# Completing a square for each off-diagonal term: one N–N π bond and one lone pair of isodiazene

Isodiazene (H₂N₂, SMILES [NH2+]=[N-], with its heavy atoms numbered from the left). It lies in the yz plane. Bond lengths in Å: N1–N2 1.19. We keep 4 electrons in 3 localized RHF/cc-pVDZ orbitals, and freeze the other 12. Filled in the mean field: 1 = πx(N1–N2), 2 = py(N2). Empty: 3 = πx*(N1–N2).

H = Σ h_pq E_pq + ½ Σ (pq|rs) (E_pq E_rs − δ_qr E_ps), where E_pq = a†_p↑ a_q↑ + a†_p↓ a_q↓. It is defined by these rounded integrals, in units of 10 millihartree, with h_pq = h_qp and (pq|rs) = (qp|rs) = (rs|pq). Any others are zero.
h11 = −198, h22 = −189, h33 = −174, h13 = 12
(11|11) = 57, (11|22) = 43, (11|33) = 51, (22|22) = 64, (22|33) = 57, (33|33) = 63
(12|12) = 1, (13|13) = 13, (23|23) = 3
(11|13) = 7, (22|13) = −10, (33|13) = −7
(12|23) = −1

Proved bounds are rounded outwards, the gaps between them come from the printed numbers, and a number after “at most” is rounded up. Means, estimates and other approximate numbers below are rounded one at a time, so a list of them can miss its exact total in the last digit, and one that shows as zero may just be small. The bounds and gains that are used to compare choices come from unrounded coefficients, so a proof with rounded ones can differ from them. Choices that are combined are tuned again together, so their gains do not simply add.

The aim is to bound the lowest energy E with two up and two down electrons from below, by using the Cauchy–Schwarz inequality to trade every term that moves electrons for terms that only count them.

## A trial state

H is small enough to diagonalize numerically, so we use the ground state and its energy to choose a short trial state, allowing up to nine configurations and 30 determinants in all. For an upper bound, mix these configurations, where |↑2↓⟩ means a†_1↑ a†_2↑ a†_2↓ a†_3↓ acting on the vacuum, and so on:
φ1 = |220⟩
φ2 = |022⟩
φ3 = |202⟩
φ4 = |↑2↓⟩ − |↓2↑⟩
The determinant |220⟩ has the energy −2·198 − 2·189 + 57 + 64 + 4·43 − 2·1 = −483. By the Slater–Condon rules, the lower triangle of ⟨φi|H + 483|φj⟩ is
φ1: 0
φ2: 13, 106
φ3: 3, 1, 37
φ4: 0, −28, 2, 114
Take ψ = 100 φ1 − 13 φ2 − 7 φ3 − 3 φ4. Then ⟨ψ|H + 483|ψ⟩ = −19165 and ⟨ψ|ψ⟩ = 10236, so E ≤ −483 − 19165/10236 ≤ −484.87.

## The terms to pay for

Write a1 = a_1↑ and b1 = a_1↓, x1 = a1†a1 and y1 = b1†b1 for their occupations, x1′ = 1 − x1, and so on. Let D be the part of H that is diagonal in these occupations. The ground state can be taken even or odd under reversing all spins. Then a term and its mirror image have the same mean, so we add their coefficients, and we average over each determinant and its mirror image. Measured from −483, D has the values
|220⟩ 0, |2↑↓⟩ 12, |202⟩ 37, |↑2↓⟩ 44, |↑↓2⟩ 54, |022⟩ 106

The amplitude of a single hop can depend on the other occupations. Wherever the hop can act, we can rewrite it by using x + x′ = 1 and the fixed numbers of electrons: the x′ add up to 1 and the y′ add up to 1. We choose the form whose pieces will be cheapest, which usually means factors that are rarely 1 in ψ:
a3†a1: 24 + 14 y1 − 18 x2 − 20 y2 − 14 y3 becomes −28 y1′ + 6 y2′

The rest of H is then Σ t (X + X†), with these terms.

| term | X | t | 2t ⟨X⟩ in ψ |
| --- | --- | --- | --- |
| 1 | a1†b2†b1a2 | 1 | 0.00 |
| 2 | a1†b3†b2a2 | −2 | 0.01 |
| 3 | a1†b3†b1a3 | 13 | 0.02 |
| 4 | a2†b2†b1a1 | 1 | 0.02 |
| 5 | a2†b3†b2a1 | −2 | 0.00 |
| 6 | a2†b3†b2a3 | 3 | 0.00 |
| 7 | a3†b3†b1a1 | 13 | −3.30 |
| 8 | a3†b3†b2a2 | 3 | −0.41 |
| 9 | y1′a3†a1 | −28 | −0.21 |
| 10 | y2′a3†a1 | 6 | 0.00 |

## Choosing how to factor each term

If X = ±A†B, and α and β are positive with αβ ≥ t², then
α A†A + β B†B + t (X + X†) = (αA ± tB)†(αA ± tB)/α + (β − t²/α) B†B ≥ 0.
So the term can be traded for −α A†A − β B†B, which is diagonal. In a state where these two have the means p and q, the best ratio is α/β = q/p, and the trade costs 2|t| √(pq). We want the factoring with the smallest pq, among those with at most two fermion operators in each factor. To estimate p and q, use ψ, adding 0.001 to the probability of every determinant, without normalizing again, so that none is free.

Term 2, a1†b3†b2a2:
(b3a1)†(b2a2): ⟨x1y3⟩ ≈ 0.0097 and ⟨x2y2⟩ ≈ 0.9992, which costs about 0.39
−(b2†a1)†(b3†a2): ⟨x1y2′⟩ ≈ 0.007 and ⟨x2y3′⟩ ≈ 0.980, which costs about 0.33
(a2†a1)†(b3†b2): ⟨x1x2′⟩ ≈ 0.008 and ⟨y2y3′⟩ ≈ 0.981, which costs about 0.35
(b2†b3)†(a1†a2): ⟨y2′y3⟩ ≈ 0.008 and ⟨x1′x2⟩ ≈ 0.020, which costs about 0.05
−(a2†b3)†(a1†b2): ⟨x2′y3⟩ ≈ 0.007 and ⟨x1′y2⟩ ≈ 0.019, which costs about 0.05
(a2†b2†)†(a1†b3†): ⟨x2′y2′⟩ ≈ 0.006 and ⟨x1′y3′⟩ ≈ 0.002, which costs about 0.01
Take (a2†b2†)†(a1†b3†).

Term 7, a3†b3†b1a1:
(b3a3)†(b1a1): ⟨x3y3⟩ ≈ 0.0253 and ⟨x1y1⟩ ≈ 0.9857, which costs about 4.11
−(b1†a3)†(b3†a1): ⟨x3y1′⟩ ≈ 0.0185 and ⟨x1y3′⟩ ≈ 0.9789, which costs about 3.50
(a1†a3)†(b3†b1): ⟨x1′x3⟩ ≈ 0.0204 and ⟨y1y3′⟩ ≈ 0.9808, which costs about 3.68
(b1†b3)†(a3†a1): ⟨y1′y3⟩ ≈ 0.0204 and ⟨x1x3′⟩ ≈ 0.9808, which costs about 3.68
−(a1†b3)†(a3†b1): ⟨x1′y3⟩ ≈ 0.0185 and ⟨x3′y1⟩ ≈ 0.9789, which costs about 3.50
(a1†b1†)†(a3†b3†): ⟨x1′y1′⟩ ≈ 0.0175 and ⟨x3′y3′⟩ ≈ 0.9779, which costs about 3.40
Take (a1†b1†)†(a3†b3†).

Term 9, y1′a3†a1:
(b1†a3)†(b1†a1): ⟨x3y1′⟩ ≈ 0.0185 and ⟨x1y1′⟩ ≈ 0.0029, which costs about 0.41
−(a1†b1†)†(a3†b1†): ⟨x1′y1′⟩ ≈ 0.0175 and ⟨x3′y1′⟩ ≈ 0.0019, which costs about 0.32
(y1′)†(a3†a1): ⟨y1′⟩ ≈ 0.0204 and ⟨x1x3′⟩ ≈ 0.9808, which costs about 7.92
(a1†a3)†(y1′): ⟨x1′x3⟩ ≈ 0.0204 and ⟨y1′⟩ ≈ 0.0204, which costs about 1.14
Take −(a1†b1†)†(a3†b1†).

Term 10, y2′a3†a1:
(b2†a3)†(b2†a1): ⟨x3y2′⟩ ≈ 0.007 and ⟨x1y2′⟩ ≈ 0.007, which costs about 0.08
−(a1†b2†)†(a3†b2†): ⟨x1′y2′⟩ ≈ 0.001 and ⟨x3′y2′⟩ ≈ 0.001, which costs about 0.01
(y2′)†(a3†a1): ⟨y2′⟩ ≈ 0.0078 and ⟨x1x3′⟩ ≈ 0.9808, which costs about 1.05
(a1†a3)†(y2′): ⟨x1′x3⟩ ≈ 0.020 and ⟨y2′⟩ ≈ 0.008, which costs about 0.15
Take −(a1†b2†)†(a3†b2†).

## Balancing the squares

Factor the other terms by the same rule. The bound will be the lowest value of what is left of D, so no determinant may be lowered too far. Each proof is tuned with a small margin for rounding and a slight preference for small α and β, which can lower its bound a little. With the ratios that suit ψ, |↑2↓⟩ would be left at about −13.5. Shifting the ratios numerically, to make the lowest value as high as possible, gives these.

| term | t | X | α A†A | β B†B | slack in ψ |
| --- | --- | --- | --- | --- | --- |
| 1 | 1 | (a2†b1†)†(a1†b2†) | x2′y1′ | x1′y2′ | 0.00 |
| 2 | −2 | (a2†b2†)†(a1†b3†) | 1.46 x2′y2′ | 2.74 x1′y3′ | 0.02 |
| 3 | 13 | (a3†b1†)†(a1†b3†) | 13 x3′y1′ | 13 x1′y3′ | 0.05 |
| 4 | 1 | (a1†b1†)†(a2†b2†) | 0.63 x1′y1′ | 1.6 x2′y2′ | 0.04 |
| 5 | −2 | (a1†b2†)†(a2†b3†) | 2 x1′y2′ | 2 x2′y3′ | 0.00 |
| 6 | 3 | (a3†b2†)†(a2†b3†) | 3 x3′y2′ | 3 x2′y3′ | 0.00 |
| 7 | 13 | (a1†b1†)†(a3†b3†) | 94.6 x1′y1′ | 1.79 x3′y3′ | 0.01 |
| 8 | 3 | (a2†b2†)†(a3†b3†) | 35 x2′y2′ | 0.26 x3′y3′ | 0.01 |
| 9 | −28 | −(a1†b1†)†(a3†b1†) | 12.45 x1′y1′ | 63 x3′y1′ | 0.05 |
| 10 | 6 | −(a1†b2†)†(a3†b2†) | 6 x1′y2′ | 6 x3′y2′ | 0.00 |

What is left of D is
|220⟩ −2.05, |2↑↓⟩ 5, |202⟩ −1.06, |↑2↓⟩ −1.87, |↑↓2⟩ 49, |022⟩ −1.68
Its lowest value gives E ≥ −483 − 2.05 = −485.05. That is at most 0.18 below the upper bound. The slacks in the table account for 0.18, and determinants that are left above the lowest for 0.01. Rounding accounts for the remaining −0.01.

## Looking for better squares

No ratios can do much better with these squares, because they can't rule out a mixture of determinants with about these probabilities, each including its mirror image, in which the terms lower the energy by as much as the squares allow:
|220⟩ 0.968, |202⟩ 0.0067, |↑2↓⟩ 0.0071, |022⟩ 0.018
These are rounded, and any under 0.000001 are left out, so they may not add up to exactly 1.

A new square can help only if it rules that mixture out.
- Another factoring can help only if its pq is smaller for the mixture.
- Putting 1 = a†a + aa† between A† and B, for any spin orbital, gives factors with one more fermion operator, which lower fewer determinants.
- A square of two products lets its term lower the energy, whatever its sign in ψ. If the term doesn't really lower the energy, add a third product that cancels the other two on ψ. Its cross terms change other terms' coefficients.

For each term, we scan all the other factorings, and all the ways to insert 1 just once in its present factoring, to find which cost least for the mixture. We also scan the terms' factors for a third product that cancels well. The candidates are the most promising few of each kind, judged by their costs and by the terms' signs in ψ.

With the best unrounded ratios, the squares so far give about −485.03. Here are the candidates that the scan picks, with costs from the unrounded probabilities, and each with the rise from that when all the ratios are balanced again (computed, not proved).
1. Factor some of term 1 as −(b1†a1)†(b2†a2). Its cost for the mixture goes from 0.00 to 0.00. Rise: 0.00.
2. Factor some of term 3 as −(b1†a1)†(b3†a3). Its cost for the mixture goes from 0.09 to 0.09. Rise: 0.00.
3. Square a3†b1† + a1†b3† + 0.46 a1†b1† for term 3. That term's full cost for the mixture is 0.09, and it contributes 0.02 in ψ. Rise: 0.10.
4. Square a1†b1† + a2†b2† + 0.2 a3†b3† for term 4. That term's full cost for the mixture is 0.02, and it contributes 0.02 in ψ. Rise: 0.04.
5. Square a1†b1† + a3†b1† − 1.4 a2†b2† for term 9. That term's full cost for the mixture is 0.45, and it contributes −0.21 in ψ. Rise: 0.00.
We add them in turn, largest rise first, and keep up to four that each gain more than 0.03 plus 6% of the gap to the upper bound, both alone and on top of those already kept. If together they close less than 15% of that gap, we keep none.
Take candidates 3 and 4, for a bound of about −484.89.

We scan again, and try four candidates, but none adds enough to keep. The best would raise the bound by about 0.02 (computed, not proved).

## The improved proof

With |A|² = A†A, subtract
19.9|a3†b1† + a1†b3† + 0.46 a1†b1†|², which takes 19.9 x3′y1′ + 19.9 x1′y3′ + 4.21084 x1′y1′ from D
15|a1†b1† + a2†b2† + 0.2 a3†b3†|², which takes 15 x1′y1′ + 15 x2′y2′ + 0.6 x3′y3′ from D
That leaves t = −6.9 for term 3, t = −14 for term 4, t = 10 for term 7, t = 0 for term 8 and t = −9.692 for term 9.

| term | t | X | α A†A | β B†B | slack in ψ |
| --- | --- | --- | --- | --- | --- |
| 1 | 1 | (a2†b1†)†(a1†b2†) | x2′y1′ | x1′y2′ | 0.00 |
| 2 | −2 | (a2†b2†)†(a1†b3†) | 0.95 x2′y2′ | 4.25 x1′y3′ | 0.02 |
| 3 | −6.9 | (a3†b1†)†(a1†b3†) | 6.9 x3′y1′ | 6.9 x1′y3′ | 0.00 |
| 4 | −14 | (a1†b1†)†(a2†b2†) | 8.6 x1′y1′ | 22.8 x2′y2′ | 0.00 |
| 5 | −2 | (a1†b2†)†(a2†b3†) | 2 x1′y2′ | 2 x2′y3′ | 0.00 |
| 6 | 3 | (a3†b2†)†(a2†b3†) | 3 x3′y2′ | 3 x2′y3′ | 0.00 |
| 7 | 10 | (a1†b1†)†(a3†b3†) | 77 x1′y1′ | 1.3 x3′y3′ | 0.00 |
| 9 | −9.692 | −(a1†b1†)†(a3†b1†) | 2.8 x1′y1′ | 33.6 x3′y1′ | 0.00 |
| 10 | 6 | −(a1†b2†)†(a3†b2†) | 6 x1′y2′ | 6 x3′y2′ | 0.00 |

What is left of D is
|220⟩ −1.9, |2↑↓⟩ 5, |202⟩ −1.75, |↑2↓⟩ −1.725, |↑↓2⟩ 49, |022⟩ −1.61084
Its lowest value gives E ≥ −483 − 1.9 = −484.9. That is at most 0.03 below the upper bound. The slacks in the table account for 0.02, the squares of three products for 0.00, and determinants that are left above the lowest for 0.01.

## Result

So −484.90 ≤ E ≤ −484.87 is proved for this Hamiltonian. The window is 0.03 wide (about 0.30 millihartree), against the 1.87 by which the upper bound lies below the lowest determinant. Diagonalizing in floating point gives E ≈ −484.87, which isn't part of the proof.

# The same method for one C–C π bond and one C–C σ bond of cis-hex-3-ene-1,5-diyne with its C4–C5 bond stretched to 2.90 Å

cis-hex-3-ene-1,5-diyne (C₆H₄, SMILES C#C/C=C\C#C, with its heavy atoms numbered from the left), with its C4–C5 bond stretched from 1.41 to 2.90 Å. Bond lengths in Å: C5–C6 1.20. We keep 4 electrons in 4 atom-centred combinations of RHF/6-31G orbitals, and freeze the other 36. They are 1 = sp(C4→C5), 2 = sp(C5→C4), 3 = p(C5), 4 = p(C6). Only the repulsion integrals that round to at least 10 millihartree in size are kept, and the mean field of the others is included in h.

H = Σ h_pq E_pq + ½ Σ (pq|rs) (E_pq E_rs − δ_qr E_ps), where E_pq = a†_p↑ a_q↑ + a†_p↓ a_q↓. It is defined by these rounded integrals, in units of 5 millihartree, with h_pq = h_qp and (pq|rs) = (qp|rs) = (rs|pq). Any others are zero.
h11 = −190, h22 = −323, h33 = −292, h44 = −229, h12 = −18, h34 = −31
(11|11) = 124, (11|22) = 53, (11|33) = 42, (11|44) = 28, (22|22) = 126, (22|33) = 109, (22|44) = 56, (33|33) = 126, (33|44) = 70, (44|44) = 125
(23|23) = 15
(11|12) = −4, (22|34) = −3, (33|12) = −2, (33|34) = −2, (44|34) = −2
(23|24) = −2

The aim is to bound the lowest energy E with two up and two down electrons from below, by using the Cauchy–Schwarz inequality to trade every term that moves electrons for terms that only count them.

## A trial state

H is small enough to diagonalize numerically, so we use the ground state and its energy to choose a short trial state, allowing up to nine configurations and 30 determinants in all. For an upper bound, mix these configurations, where |↑↓20⟩ means a†_1↑ a†_2↓ a†_3↑ a†_3↓ acting on the vacuum, and so on:
φ1 = |↑↓↑↓⟩ − |↑↓↓↑⟩ − |↓↑↑↓⟩ + |↓↑↓↑⟩
φ2 = |↑↓20⟩ − |↓↑20⟩
φ3 = |↑↓02⟩ − |↓↑02⟩
φ4 = |02↑↓⟩ − |02↓↑⟩
φ5 = |0202⟩
φ6 = |0220⟩
φ7 = |20↑↓⟩ − |20↓↑⟩
φ8 = |2020⟩
φ9 = |2002⟩
The determinant |↑↓↑↓⟩ has the energy −190 − 323 − 292 − 229 + 53 + 42 + 28 + 109 + 56 + 70 = −676. By the Slater–Condon rules, the lower triangle of ⟨φi|H + 676|φj⟩ is
φ1: −30
φ2: −140, 90
φ3: −140, 0, 102
φ4: −80, 0, 0, 40
φ5: 0, 0, −36, −74, 47
φ6: 0, −44, 0, −74, 0, 104
φ7: −96, 0, 0, 0, 0, 0, 218
φ8: 0, −52, 0, 0, 0, 0, −66, 130
φ9: 0, 0, −44, 0, 0, 0, −66, 0, 199
Take ψ = 50 φ1 + 35 φ2 + 33 φ3 + 42 φ4 + 34 φ5 + 25 φ6 + 17 φ7 + 14 φ8 + 9 φ9. Then ⟨ψ|H + 676|ψ⟩ = −1663615 and ⟨ψ|ψ⟩ = 20792, so E ≤ −676 − 1663615/20792 ≤ −756.01.

## The terms to pay for

The ground state can be taken even or odd under reversing all spins. Then a term and its mirror image have the same mean, so we add their coefficients, and we average over each determinant and its mirror image. Measured from −676, D has the values
|↑20↓⟩ −17, |↑↓↓↑⟩ −15, |↑↓↑↓⟩ 0, |↑↑↓↓⟩ 0, |02↑↓⟩ 20, |↑2↓0⟩ 25, |↑↓20⟩ 45, |0202⟩ 47, |↑02↓⟩ 51, |↑↓02⟩ 51, |0↑2↓⟩ 65, |2↑0↓⟩ 86, |0↑↓2⟩ 89, |↑0↓2⟩ 99, |2↑↓0⟩ 104, |0220⟩ 104, |20↑↓⟩ 109, |2200⟩ 112, |2020⟩ 130, |0022⟩ 165, |2002⟩ 199

The amplitude of a single hop can depend on the other occupations. Wherever the hop can act, we can rewrite it by using x + x′ = 1 and the fixed numbers of electrons: the x add up to 2 and the y add up to 2. We choose the form whose pieces will be cheapest, which usually means factors that are rarely 1 in ψ:
a2†a1: −36 − 8 y1 − 4 x3 − 4 y3 becomes −36 y1′ − 44 y1 − 4 x3 − 4 y3
a4†a3: −62 − 2 x2 − 6 y2 − 4 y3 − 4 y4 becomes −2 x1′ − 6 y1′ − 66 y3′ − 64 y3 − 2 y4′

The rest of H is then Σ t (X + X†), with these terms.

| term | X | t | 2t ⟨X⟩ in ψ |
| --- | --- | --- | --- |
| 1 | a2†b3†b2a3 | 15 | 0.00 |
| 2 | a2†b4†b2a3 | −4 | 0.00 |
| 3 | a3†b3†b2a2 | 15 | 0.00 |
| 4 | a3†b4†b2a2 | −4 | 0.00 |
| 5 | y1a2†a1 | −44 | −10.53 |
| 6 | y1′a2†a1 | −36 | −21.46 |
| 7 | x3a2†a1 | −4 | −1.66 |
| 8 | y3a2†a1 | −4 | −1.66 |
| 9 | x1′a4†a3 | −2 | −1.13 |
| 10 | y1′a4†a3 | −6 | −3.39 |
| 11 | y3a4†a3 | −64 | −29.48 |
| 12 | y3′a4†a3 | −66 | −30.99 |
| 13 | y4′a4†a3 | −2 | −0.92 |

## Choosing how to factor each term

Term 1, a2†b3†b2a3:
(b3a2)†(b2a3): ⟨x2y3⟩ ≈ 0.303 and ⟨x3y2⟩ ≈ 0.303, which costs about 9.09
−(b2†a2)†(b3†a3): ⟨x2y2′⟩ ≈ 0.361 and ⟨x3y3′⟩ ≈ 0.348, which costs about 10.63
(a3†a2)†(b3†b2): ⟨x2x3′⟩ ≈ 0.325 and ⟨y2y3′⟩ ≈ 0.325, which costs about 9.75
(b2†b3)†(a2†a3): ⟨y2′y3⟩ ≈ 0.21448 and ⟨x2′x3⟩ ≈ 0.21448, which costs about 6.43
−(a3†b3)†(a2†b2): ⟨x3′y3⟩ ≈ 0.348 and ⟨x2′y2⟩ ≈ 0.361, which costs about 10.63
(a3†b2†)†(a2†b3†): ⟨x3′y2′⟩ ≈ 0.1994 and ⟨x2′y3′⟩ ≈ 0.1994, which costs about 5.98
Take (a3†b2†)†(a2†b3†).

Term 2, a2†b4†b2a3:
(b4a2)†(b2a3): ⟨x2y4⟩ ≈ 0.322 and ⟨x3y2⟩ ≈ 0.303, which costs about 2.50
−(b2†a2)†(b4†a3): ⟨x2y2′⟩ ≈ 0.361 and ⟨x3y4′⟩ ≈ 0.166, which costs about 1.96
(a3†a2)†(b4†b2): ⟨x2x3′⟩ ≈ 0.325 and ⟨y2y4′⟩ ≈ 0.306, which costs about 2.52
(b2†b4)†(a2†a3): ⟨y2′y4⟩ ≈ 0.2024 and ⟨x2′x3⟩ ≈ 0.2145, which costs about 1.67
−(a3†b4)†(a2†b2): ⟨x3′y4⟩ ≈ 0.173 and ⟨x2′y2⟩ ≈ 0.361, which costs about 2.00
(a3†b2†)†(a2†b4†): ⟨x3′y2′⟩ ≈ 0.199 and ⟨x2′y4′⟩ ≈ 0.211, which costs about 1.64
Take (a3†b2†)†(a2†b4†).

Term 10, y1′a4†a3:
(b1†a4)†(b1†a3): ⟨x4y1′⟩ ≈ 0.322 and ⟨x3y1′⟩ ≈ 0.303, which costs about 3.75
−(a3†b1†)†(a4†b1†): ⟨x3′y1′⟩ ≈ 0.322 and ⟨x4′y1′⟩ ≈ 0.303, which costs about 3.75
(y1′)†(a4†a3): ⟨y1′⟩ ≈ 0.625 and ⟨x3x4′⟩ ≈ 0.509, which costs about 6.77
(a3†a4)†(y1′): ⟨x3′x4⟩ ≈ 0.515 and ⟨y1′⟩ ≈ 0.625, which costs about 6.81
Take (b1†a4)†(b1†a3).

Term 11, y3a4†a3:
(b3a4)†(b3a3): ⟨x4y3⟩ ≈ 0.3482 and ⟨x3y3⟩ ≈ 0.1663, which costs about 30.80
−(a3†b3)†(a4†b3): ⟨x3′y3⟩ ≈ 0.3482 and ⟨x4′y3⟩ ≈ 0.1663, which costs about 30.80
(y3)†(a4†a3): ⟨y3⟩ ≈ 0.51454 and ⟨x3x4′⟩ ≈ 0.50854, which costs about 65.48
(a3†a4)†(y3): ⟨x3′x4⟩ ≈ 0.515 and ⟨y3⟩ ≈ 0.515, which costs about 65.92
Take (b3a4)†(b3a3).

Term 12, y3′a4†a3:
(b3†a4)†(b3†a3): ⟨x4y3′⟩ ≈ 0.1732 and ⟨x3y3′⟩ ≈ 0.3482, which costs about 32.42
−(a3†b3†)†(a4†b3†): ⟨x3′y3′⟩ ≈ 0.1732 and ⟨x4′y3′⟩ ≈ 0.3482, which costs about 32.42
(y3′)†(a4†a3): ⟨y3′⟩ ≈ 0.5215 and ⟨x3x4′⟩ ≈ 0.5085, which costs about 67.97
(a3†a4)†(y3′): ⟨x3′x4⟩ ≈ 0.5155 and ⟨y3′⟩ ≈ 0.5215, which costs about 68.44
Take (b3†a4)†(b3†a3).

## Balancing the squares

Factor the other terms by the same rule. With the ratios that suit ψ, |2020⟩ would be left at about −135.4. Shifting the ratios numerically, to make the lowest value as high as possible, gives these.

| term | t | X | α A†A | β B†B | slack in ψ |
| --- | --- | --- | --- | --- | --- |
| 1 | 15 | (a3†b2†)†(a2†b3†) | 15 x3′y2′ | 15 x2′y3′ | 5.71 |
| 2 | −4 | (a3†b2†)†(a2†b4†) | 4 x3′y2′ | 4 x2′y4′ | 1.57 |
| 3 | 15 | (a2†b2†)†(a3†b3†) | 15 x2′y2′ | 15 x3′y3′ | 3.08 |
| 4 | −4 | (a2†b2†)†(a3†b4†) | 4.47 x2′y2′ | 3.58 x3′y4′ | 1.40 |
| 5 | −44 | (b1a2)†(b1a1) | 39.35 x2y1 | 49.2 x1y1 | 5.34 |
| 6 | −36 | (b1†a2)†(b1†a1) | 36 x2y1′ | 36 x1y1′ | 0.40 |
| 7 | −4 | (a3a2)†(a3a1) | 4.01 x2x3 | 4 x1x3 | 0.33 |
| 8 | −4 | (b3a2)†(b3a1) | 4 x2y3 | 4 x1y3 | 0.33 |
| 9 | −2 | −(a1†a3†)†(a1†a4†) | 2 x1′x3′ | 2 x1′x4′ | 0.08 |
| 10 | −6 | (b1†a4)†(b1†a3) | 6.02 x4y1′ | 5.99 x3y1′ | 0.25 |
| 11 | −64 | (b3a4)†(b3a3) | 57.21 x4y3 | 71.6 x3y3 | 1.19 |
| 12 | −66 | (b3†a4)†(b3†a3) | 66 x4y3′ | 66 x3y3′ | 2.24 |
| 13 | −2 | (b4†a4)†(b4†a3) | 2 x4y4′ | 2 x3y4′ | 0.07 |

What is left of D is
|↑20↓⟩ −124.465, |↑↓↓↑⟩ −127.085, |↑↓↑↓⟩ −127.065, |↑↑↓↓⟩ −127, |02↑↓⟩ −92.405, |↑2↓0⟩ −73.47, |↑↓20⟩ −80.275, |0202⟩ −78.02, |↑02↓⟩ −97.67, |↑↓02⟩ −88.685, |0↑2↓⟩ −71.21, |2↑0↓⟩ −52.665, |0↑↓2⟩ −52.62, |↑0↓2⟩ −55.085, |2↑↓0⟩ −25.665, |0220⟩ −21.6, |20↑↓⟩ −47.065, |2200⟩ 4.87, |2020⟩ −24.27, |0022⟩ 4.71, |2002⟩ 15.33
Its lowest value gives E ≥ −676 − 127.085 = −803.085. That is at most 47.08 below the upper bound. The slacks in the table account for 21.99, and determinants that are left above the lowest for 25.07. Rounding accounts for the remaining 0.02.

## Looking for better squares

No ratios can do much better with these squares, because they can't rule out a mixture of determinants with about these probabilities, each including its mirror image, in which the terms lower the energy by as much as the squares allow:
|↑↑↓↓⟩ 1.000
These are rounded, and any under 0.000001 are left out, so they may not add up to exactly 1.

With the best unrounded ratios, the squares so far give about −803.00. Here are the candidates that the scan picks, with costs from the unrounded probabilities, and each with the rise from that when all the ratios are balanced again (computed, not proved).
1. Insert x1 + x1′ in term 1, for (a3†b2†a1)†(a2†b3†a1) + (a1†a3†b2†)†(a1†a2†b3†). Its cost for the mixture goes from 15.00 to 0.00. Rise: 8.44.
2. Square a2†b2† + a3†b3† + 0.69 a3†b4† for term 3. That term's full cost for the mixture is 0.00, and it contributes 0.00 in ψ. Rise: 10.61.
3. Square a2†b2† − a3†b4† − 1.4 a3†b3† for term 4. That term's full cost for the mixture is 0.00, and it contributes 0.00 in ψ. Rise: 7.49.
4. Factor some of term 6 as −(a1†b1†)†(a2†b1†). Its cost for the mixture goes from 36.00 to 0.00. Rise: 23.58.
5. Insert x1 + x1′ in term 6, for −(a1†b1†a2)†(x1b1†). Its cost for the mixture goes from 36.00 to 0.00. Rise: 24.09.
6. Factor some of term 12 as −(a3†b3†)†(a4†b3†). Its cost for the mixture goes from 66.00 to 0.00. Rise: 11.77.
7. Insert x3 + x3′ in term 12, for −(a3†b3†a4)†(x3b3†). Its cost for the mixture goes from 66.00 to 0.00. Rise: 18.88.
Take candidate 5, for a bound of about −778.91.

We scan again, and try seven candidates, but none adds enough to keep. The best would raise the bound by about 1.06 (computed, not proved).

## The improved proof

| term | t | X | α A†A | β B†B | slack in ψ |
| --- | --- | --- | --- | --- | --- |
| 1 | 15 | (a3†b2†)†(a2†b3†) | 15 x3′y2′ | 15 x2′y3′ | 5.71 |
| 2 | −4 | (a3†b2†)†(a2†b4†) | 4.08 x3′y2′ | 3.93 x2′y4′ | 1.57 |
| 3 | 15 | (a2†b2†)†(a3†b3†) | 12.65 x2′y2′ | 17.8 x3′y3′ | 3.44 |
| 4 | −4 | (a2†b2†)†(a3†b4†) | 4.89 x2′y2′ | 3.28 x3′y4′ | 1.31 |
| 5 | −44 | (b1a2)†(b1a1) | 18.44 x2y1 | 105 x1y1 | 0.28 |
| 6 | −36 | −(a1†b1†a2)†(x1b1†) | 54.7 x1′x2y1′ | 23.7 x1y1′ | 0.84 |
| 7 | −4 | (a3a2)†(a3a1) | 3.04 x2x3 | 5.28 x1x3 | 0.30 |
| 8 | −4 | (b3a2)†(b3a1) | 3.76 x2y3 | 4.26 x1y3 | 0.31 |
| 9 | −2 | −(a1†a3†)†(a1†a4†) | 1.54 x1′x3′ | 2.6 x1′x4′ | 0.12 |
| 10 | −6 | (b1†a4)†(b1†a3) | 6.08 x4y1′ | 5.93 x3y1′ | 0.25 |
| 11 | −64 | (b3a4)†(b3a3) | 45.52 x4y3 | 90 x3y3 | 0.12 |
| 12 | −66 | (b3†a4)†(b3†a3) | 69.4 x4y3′ | 62.77 x3y3′ | 1.70 |
| 13 | −2 | (b4†a4)†(b4†a3) | 1.83 x4y4′ | 2.19 x3y4′ | 0.04 |

What is left of D is
|↑20↓⟩ −93.895, |↑↓↓↑⟩ −102.725, |↑↓↑↓⟩ −103.065, |↑↑↓↓⟩ −102.96, |02↑↓⟩ −102.875, |↑2↓0⟩ −37.02, |↑↓20⟩ −82.66, |0202⟩ −102.52, |↑02↓⟩ −102.86, |↑↓02⟩ −78.12, |0↑2↓⟩ −92.755, |2↑0↓⟩ −102.28, |0↑↓2⟩ −55.93, |↑0↓2⟩ −41.445, |2↑↓0⟩ −69.995, |0220⟩ −58.22, |20↑↓⟩ −94.015, |2200⟩ −32.52, |2020⟩ −98.2, |0022⟩ −0.07, |2002⟩ −44.82
Its lowest value gives E ≥ −676 − 103.065 = −779.065. That is at most 23.06 below the upper bound. The slacks in the table account for 15.99, and determinants that are left above the lowest for 7.03. Rounding accounts for the remaining 0.04.

## Result

So, rounding outwards, −779.07 ≤ E ≤ −756.01 is proved for this Hamiltonian. The window is 23.06 wide (about 115 millihartree), against the 63.01 by which the upper bound lies below the lowest determinant. Diagonalizing in floating point gives E ≈ −757.05, which isn't part of the proof.